A two-electron GaSb quantum dot in a magnetic field

Two electrons move in a continuous plane with ħω₀ = 0.5 meV of parabolic confinement and a perpendicular field of 0.04 T. GaSb is modelled by one band with m* = 0.041, dielectric constant 15.7 and |g*| = 9, taking 1 hartree = 27211.4 meV and μ_B = 0.057884 meV/T as exact. Is the ground state a singlet or a triplet?

Bounds on ε, on energies and on the fields at which levels change order are rounded outwards (lower ones down, upper ones up). Percentages come from the printed bounds.

In meV, ½ħω_c = 0.057884 × 0.04/0.041 = 0.056472, ħω = √(0.5² + 0.056472²) = 0.50318, and the effective hartree is 27211.4 × 0.041/15.7² = 4.5262. So the relative motion is p² + r²/4 + λ/r with λ = √(4.5262/0.50318) = 2.9992. If λ/r raises its lowest level of angular momentum m by ε, the energy is 0.50318(2 + m + ε) − 0.056472m, less 9 × 0.057884 × 0.04 = 0.02084 for the triplets of odd m. Only m ≥ 0 can win.

In the free state, Bazley gives ε ≥ min(λ/⟨r⟩, 2), and first order ε ≤ λ⟨r⟩/(2m + 1). The tangent 1/r ≥ 3/2a − r²/2a³ leaves an oscillator.
m | ⟨r⟩ | Bazley | a | tangent | first order
0 | √(π/2) | 2.000 | 2 | 2.2494 + 1(√0.2502 − 1), so 1.749 | 3.759
1 | (3/2)√(π/2) | 1.595 | 2.3 | 1.9560 + 2(√0.5070 − 1), so 1.380 | 1.880
2 | (15/8)√(π/2) | 1.276 | 2.7 | 1.6662 + 3(√0.6952 − 1), so 1.167 | 1.410

Now let f be that state times n powers of r. Rayleigh–Ritz gives upper bounds, and the inner projection λ/r ≥ λ|g⟩⟨g|r|g⟩⁻¹⟨g|, on the functions g = (free Hamiltonian − energy)f, gives lower ones.
m | at λ = 0 | simple bounds | n = 8
0 | 1.006 | [2.012, 2.898] | [2.17261, 2.17262]
1 | 1.432 | [2.234, 2.379] | [2.26061, 2.26062]
2 | 1.900 | [2.541, 2.610] | [2.56428, 2.56429]
The tangent at a = 3 puts m = 3 above 2.842 even with the Zeeman term, and rises by about 0.39 for each further m. So the ground state is the m = 0 singlet, with the m = 1 triplet 0.08799 to 0.08801 meV higher. Of the listed m, the simple bounds would leave m = 0 and 1 open.

The first five m have these energies at other fields, where a higher m may lie lower.
B (T) | ħω | λ | m = 0 | m = 1 | m = 2 | m = 3 | m = 4
0 | √(0.25 + 0²) = 0.5000 | 3.009 | [2.161, 2.162] | [2.325, 2.326] | [2.662, 2.663] | [3.065, 3.066] | [3.501, 3.502]
0.01 | √(0.25 + 0.01412²) = 0.5002 | 3.008 | [2.162, 2.163] | [2.306, 2.307] | [2.634, 2.635] | [3.019, 3.020] | [3.446, 3.447]
0.02 | √(0.25 + 0.02824²) = 0.5008 | 3.006 | [2.164, 2.165] | [2.289, 2.290] | [2.609, 2.610] | [2.975, 2.976] | [3.393, 3.394]
0.06 | √(0.25 + 0.08471²) = 0.5071 | 2.988 | [2.186, 2.187] | [2.237, 2.238] | [2.526, 2.527] | [2.820, 2.821] | [3.208, 3.209]
0.08 | √(0.25 + 0.1129²) = 0.5126 | 2.972 | [2.205, 2.206] | [2.220, 2.221] | [2.495, 2.496] | [2.755, 2.756] | [3.131, 3.132]
0.12 | √(0.25 + 0.1694²) = 0.5279 | 2.928 | [2.258, 2.259] | [2.202, 2.203] | [2.454, 2.455] | [2.651, 2.652] | [3.005, 3.006]

These selected pairs of levels provably change order:
m | n | between (T) | width/upper end | time
0 and 1 | 2 | 0.070 and 0.167 | 58% | 0.30 s
0 and 1 | 3 | 0.08822 and 0.08834 | 0.14% | 0.18 s
0 and 1 | 4 | 0.08826 and 0.08827 | 0.011% | 0.16 s
1 and 3 | 8 | 0.44559 and 0.44560 | 0.0022% | 0.25 s